The third electron miniband of a nonpolar ZnO/MgZnO superlattice with four layers in 9.7 nm

At zero in-plane momentum, an electron's envelope u(z) has H = −(d/dz) p (d/dz) + V, with p = (38.1/m) meV nm² for a relative mass m. These model layers repeat without end:

layer | material | d (nm) | V (meV) | m
1 | Mg0.3Zn0.7O | 1.2 | 420 | 0.3
2 | ZnO | 3.5 | 0 | 0.24
3 | Mg0.3Zn0.7O | 1 | 420 | 0.3
4 | ZnO | 4 | 0 | 0.24

Enclose miniband 3 for all Bloch vectors, in meV.

All bounds are rounded outwards (lower ones down, upper ones up). Widths, gaps and percentages come from the printed bounds.

A free (Neumann) cut lets u jump, so it can only lower the levels. A hard (Dirichlet) one forces u = 0, and can only raise them. Neither leaves any dependence on the Bloch vector. Cutting all four interfaces leaves boxes with levels V + p(jπ/d)², from j = 0 if free and j = 1 if hard. Here p ≈ 127.0, 158.75, 127.0, 158.75 and pπ²/d² ≈ 870.4, 127.9, 1253, 97.92. Rounded outwards, the free levels start 0, 0, 97, 127 and the hard ones 98, 128, 392, 512.

Cutting through the middles of layers 1 and 3 leaves two wells.

between layers | lowest free levels ≥ | lowest hard levels ≤
1 and 3 | 55.2, 217.4 | 76.0, 304.9
3 and 1 | 46.1, 182.5, 401.6 | 61.7, 247.2, 557.5

Sorted, these put miniband 3 in [182.5, 247.2] and miniband 4 above 217.4, which doesn't separate them.

Each level is certified by a count. A layer's solution with end values u and w gives ⟨H − E⟩ = a(u² + w²) − 2buw, where q = √(|E − V|/p), a = pq cot qd and b = pq/sin qd (hyperbolic if E < V). Adding these forms gives an exact Schur complement, a cyclic matrix in which neighbouring interfaces couple by −b (the last by +b if u is antiperiodic). So the levels below E number Σ ⌊qd/π⌋, over layers with E > V, plus that matrix's negative pivots (Wittrick–Williams).

By Floquet theory the bottom of miniband 3 is the third periodic level. At E = 194.4, with p and q unrounded in the later columns:

layer | E − V | q | qd | a | b
1 | −225.6 | 1.3328 | 1.599 | 183.671 | 71.302
2 | 194.4 | 1.1066 | 3.873 | 195.704 | −262.985
3 | −225.6 | 1.3328 | 1.333 | 194.574 | 95.958
4 | 194.4 | 1.1066 | 4.426 | 51.655 | −183.110

From the interface before layer 1, the diagonal is 235.326, 379.375, 390.278, 246.229 and the corner entry 183.110. These rounded entries have pivots 235, 358, 197, 0.22, of the same signs as the exact ones, so the count is 2 + 0 = 2 and the bottom is above 194.4.

The top of miniband 3 is the third antiperiodic level. At E = 212.7:

layer | E − V | q | qd | a | b
1 | −207.3 | 1.2776 | 1.533 | 178.116 | 73.472
2 | 212.7 | 1.1575 | 4.051 | 142.933 | −232.800
3 | −207.3 | 1.2776 | 1.278 | 189.586 | 98.059
4 | 212.7 | 1.1575 | 4.630 | 15.162 | −184.380

From the interface before layer 1, the diagonal is 193.278, 321.049, 332.519, 204.748 and the corner entry −184.380. These rounded entries have pivots 193, 293, 148, −0.077, of the same signs as the exact ones, so the count is 2 + 1 = 3 and the top is below 212.7.

Bisecting on the same count gives the levels for each choice of cut:

cut at | bottom ≥ | top ≤ | excess over the last row's width | time
every interface | 97 | 392 | 1516% | –
every barrier | 182.5 | 247.2 | 254% | 0.1 s
middle of layer 1 only | 192.0 | 218.9 | 47% | 32 ms on average
middle of layer 2 only | 70 | 252 | 897% | –
middle of layer 3 only | 190.6 | 225.4 | 91% | –
middle of layer 4 only | 70 | 213 | 683% | –
no cut | 194.43 | 212.69 | – | 21 ms

The free cut in layer 3 loses about 3.8 at the bottom. Adding γu² just after it and subtracting γu² just before it changes nothing in the uncut crystal, but makes the bound 193.34 at γ = 26, 194.43 at γ = 52 and 187.68 at γ = 100 meV nm. These γ are chosen from the uncut crystal's edge state, as about half, once and twice its p(du/dz)/u ≈ 52.3 there.

With no cut, the bottom is also at most 194.44 and the top at least 212.68, so the width lies in [18.24, 18.26]. Miniband 2 ends in [70.33, 70.34], so the gap below lies in [124.09, 124.11]. Miniband 4 starts in [251.92, 251.93], so the gap above lies in [39.23, 39.25].